Weighted cluster bounds for the Hubbard model with correlated hopping on the simple hexagonal lattice at n = 2/3

Spin-½ electrons move on an infinite three-dimensional lattice. The bond vectors, in the lattice basis, are of two types:
  α: (1,0,0), (0,1,0), (1,1,0)
  β (between layers): (0,0,1)
Each site has eight bonds.

  H = Σ_bonds [−t T_ij + κ(X_ij + X_ji)] + Σ_sites U d_i,

with T_ij = Σ_σ (c†_iσ c_jσ + h.c.), n_i = n_i↑ + n_i↓, d_i = n_i↑ n_i↓ and X_ij = Σ_σ (c†_iσ c_jσ + h.c.) n_i,−σ. Here t = 1, κ = 0.4 and U = 8. There are n = 2/3 electrons per site, and e is the ground-state energy per site. How well do clusters of 2 to 9 sites bound e from below?

Bounds are rounded outwards (lower ones down, upper ones up). Unless stated otherwise, gaps and percentages come from the printed numbers.

Single bonds. Sharing each site's terms equally among its bonds writes H − μ Σ n_i, with μ = 1.6, as a sum of two-site operators h.
  α, 3 per cell: h = −T_12 + 0.4(X_12 + X_21) + (d_1 + d_2) − 0.2(n_1 + n_2). Its covalent and even ionic singlets form [[−0.4, −1.2], [−1.2, 0.6]]. With N = 0 to 4 electrons the lowest levels are 0, −1.2, −1.2, 0.2 and 1.2.
  β, 1 per cell: the same h as α.
A cell has ⟨Σ n_i⟩ = 2/3, so e ≥ 3 × (−1.2) − 1.2 + 1.6 × 2/3 ≥ −3.7334.

Upper bounds come from trial states. Uncorrelated sites, filled at random so as to minimize just the on-site terms, have energy 0. A Hartree–Fock state in a doubled cell (local spins up to 0.29, hardly any net spin) gives e ≤ −1.0190. Separate rods holding 5/8 of the bonds, in matrix-product states of bond dimension 120, give e ≤ −1.0170. A gap is the distance from a lower bound to −1.0190, relative to the energy 1.0190 gained over the uncorrelated sites.

Anderson's clusters. Averaging a ground state over the lattice's symmetries keeps its energy and gives equivalent terms equal means. So if a cluster operator h has the same total coefficient, for each type of term, as one cell of H − μ Σ n_i, then e − (2/3)μ = ⟨h⟩, which is at least the lowest level λ of h over all sectors of particle number and Sᶻ. Each bound has its own best μ, and a cluster's means refer to a mixture of the lowest states of h with the right density. The table gives the lower bound on e when each total is shared equally, and when the shares are optimized. Sites are named by position, so 100 is the site at (1,0,0).
row | sites | shape | bonds | largest sector | equal weights | optimized | gap | seconds
(a) | 000 001 010 | path | 1α 1β | 9 | −3.6706 | −3.4974 | 243% | <0.1
(b) | 000 001 010 011 | 4-ring | 2α 2β | 36 | −3.0374 | −3.0374 | 198% | <0.1
(c) | 000 001 010 110 | triangle, one dangling site | 3α 1β | 36 | −2.9895 | −2.8617 | 181% | 0.1
(d) | 000 001 010 011 110 | triangle, 4-ring | 4α 2β | 100 | −2.7264 | −2.6810 | 163% | 0.2
(e) | 000 001 010 100 110 | two triangles, one dangling site | 5α 1β | 100 | −2.5696 | −2.3894 | 134% | 0.3
(f) | 000 001 010 011 110 111 | two triangles, three 4-rings | 6α 3β | 400 | −2.5733 | −2.5733 | 153% | 0.2
(g) | 001 010 011 021 111 121 | three triangles, one dangling site | 7α 1β | 400 | −2.4533 | −2.1849 | 114% | 1
(h) | 000 001 010 011 100 110 111 | three triangles, three 4-rings | 8α 3β | 1225 | −2.2746 | −2.1273 | 109% | 2
(i) | 001 011 101 110 111 121 211 | four triangles, one dangling site | 9α 1β | 1225 | −2.3489 | −2.0259 | 99% | 4
(j) | 000 001 010 011 100 101 110 111 | four triangles, five 4-rings | 10α 4β | 4900 | −2.1681 | −2.0753 | 104% | 6
(k) | 001 011 101 110 111 121 211 221 | six triangles, one dangling site | 12α 1β | 4900 | −2.2515 | −1.9013 | 87% | 22
(l) | 001 011 101 110 111 112 121 211 221 | six triangles, two dangling sites | 12α 2β | 15876 | −2.1454 | −1.7122 | 68% | 190
With equal weights (f) loses to some smaller cluster. Optimized, (h) with 7 sites beats every equal-weight row. At equal size, optimized (g) beats (f), (i) beats (h) and (k) beats (j) despite having fewer bonds.

Number the sites as listed, from 1. Row (a) has bonds α 13, β 12. Its optimized weights, at μ = 0, round to
  h = −3 T_13 − T_12 + 0.95 X_13 + 1.45 X_31 + 1.65 X_12 − 0.85 X_21 + 2.9 d_1 + 2.37 d_2 + 2.73 d_3 − 0.5 n_1 + 0.63 n_2 − 0.13 n_3.
With 0, 1, 2, … electrons the lowest levels are about 0.00, −3.453, −3.497, −3.00, −0.07, 4.80, 8.00. The proved minimum gives e ≥ −3.4974.

Row (e) has bonds α 13 14 15 35 45, β 12. Its optimized weights, at μ = 2.11, round to
  h = −1.55(T_13 + T_14)/2 − 0.79 T_15 − 0.66(T_35 + T_45)/2 − T_12 + 0.02(X_13 + X_14)/2 + 0.32 X_15 + 0.76(X_31 + X_41)/2 + 0.47(X_35 + X_45)/2 + 0.44 X_51 + 0.39(X_53 + X_54)/2 + 0.28 X_12 + 0.52 X_21 + 7.02 d_1 − 0.22 d_2 + 0.39(d_3 + d_4)/2 + 0.81 d_5 − 0.93 n_1 − 0.02 n_2 − 0.62(n_3 + n_4)/2 − 0.54 n_5.
The levels are about 0.00, −2.47, −3.75, −3.798, −3.799, −3.766, −3.74, −3.46, −3.27, −2.36, 3.78. The proved minimum gives e ≥ −3.7990 + 2.11 × 2/3 ≥ −2.3924. A separate certificate, not shown, has less rounded coefficients, and its own minimum over all particle numbers gives −2.3894.

Row (g) has bonds α 13 15 34 35 36 46 56, β 23. Its optimized weights, at μ = 1.7, round to
  h = −1.32(T_13 + T_34)/2 − 0.16(T_15 + T_46)/2 − 1.41(T_35 + T_36)/2 − 0.11 T_56 − T_23 + 0.65(X_13 + X_43)/2 + 0.1(X_15 + X_46)/2 + 0.27(X_31 + X_34)/2 + 0.29(X_35 + X_36)/2 + 0.14(X_51 + X_64)/2 + 0.79(X_53 + X_63)/2 + 0.16(X_56 + X_65)/2 + 0.59 X_23 + 0.21 X_32 + 0.06(d_1 + d_4)/2 + 0.04 d_2 + 7.68 d_3 + 0.22(d_5 + d_6)/2 − 0.19(n_1 + n_4)/2 − 0.16 n_2 − 0.93 n_3 − 0.42(n_5 + n_6)/2.
The levels are about 0.00, −2.32, −3.279, −3.317, −3.320, −3.310, −3.304, −3.25, −3.20, −3.07, −2.92, −2.18, 4.60. The proved minimum gives e ≥ −3.3199 + 1.7 × 2/3 ≥ −2.1866. A separate certificate with less rounded coefficients gives −2.1849.

Row (k) has bonds α 12 13 15 25 26 35 37 56 57 58 68 78, β 45. In its certificate, at μ = 1.55, h is the sum over rows of the coefficient times the average of the operators.
operators | equal share | mean at equal shares (uncertified) | optimized coefficient, rounded
T_ij on α bonds, total −3:
  T_12, T_13, T_26, T_37, T_68, T_78 | 1/2 | 0.77 | 0
  T_15, T_25, T_35, T_56, T_57, T_58 | 1/2 | 0.44 | −3
d_i, total 8:
  d_1, d_2, d_3, d_6, d_7, d_8 | 3/4 | 0.02 | 0.01
  d_4 | 1/8 | 0.03 | 0.3
  d_5 | 1/8 | 0.06 | 7.69
X_ij on α bonds, total 2.4:
  X_12, X_13, X_21, X_26, X_31, X_37, X_62, X_68, X_73, X_78, X_86, X_87 | 1/2 | 0.13 | 0.01
  X_15, X_25, X_35, X_65, X_75, X_85 | 1/4 | 0.09 | 1.58
  X_51, X_52, X_53, X_56, X_57, X_58 | 1/4 | 0.12 | 0.81
X_ij on β bonds, total 0.8:
  X_45 | 1/2 | 0.22 | 0.6
  X_54 | 1/2 | 0.28 | 0.2
n_i, total −1.55:
  n_1, n_2, n_3, n_6, n_7, n_8 | 3/4 | 0.66 | −0.36
  n_4 | 1/8 | 0.73 | −0.27
  n_5 | 1/8 | 0.64 | −0.92
The terms that leave no choice add −T_45.
The levels are about 0.00, −2.16, −2.927, −2.931, −2.936, −2.937, −2.938, −2.934, −2.931, −2.920, −2.908, −2.890, −2.87, −2.79, −2.57, −1.88, 4.90. The proved minimum gives e ≥ −2.9380 + 1.55 × 2/3 ≥ −1.9047. A separate certificate with less rounded coefficients gives −1.9013. Equal weights let ⟨T_12⟩ exceed ⟨T_15⟩ by 0.33, and the optimum brings both to about 0.52.

Reweighting (k) gains 0.3502, or 28% of its gap at equal weights. By the unrounded bounds of separate runs, reweighting only T_ij gives 38% of that gain, only X_ij gives 5%, only d_i gives 5% and only n_i gives 2%. Reweighting all but T_ij gives 30%, all but X_ij gives 81%, all but d_i gives 79% and all but n_i gives 78%.

The gap 0.8823 of (k) splits among the terms of H by the difference of their uncertified means:
term | coefficient per site | mean in the bound | in the best trial state | part of the gap
T_ij on α bonds | −3 | 0.52279 | 0.37423 | 0.4457
T_ij on β bonds | −1 | 0.86435 | 0.33864 | 0.5257
d_i | 8 | 0.01941 | 0.02565 | 0.0499
X_ij on α bonds | 2.4 | 0.09878 | 0.09393 | −0.0116
X_ij on β bonds | 0.8 | 0.17381 | 0.01455 | −0.1274

Result: −1.7122 ≤ e ≤ −1.0190, a gap of 68%. The lower bound comes from row (l), by a separate certificate that is not shown.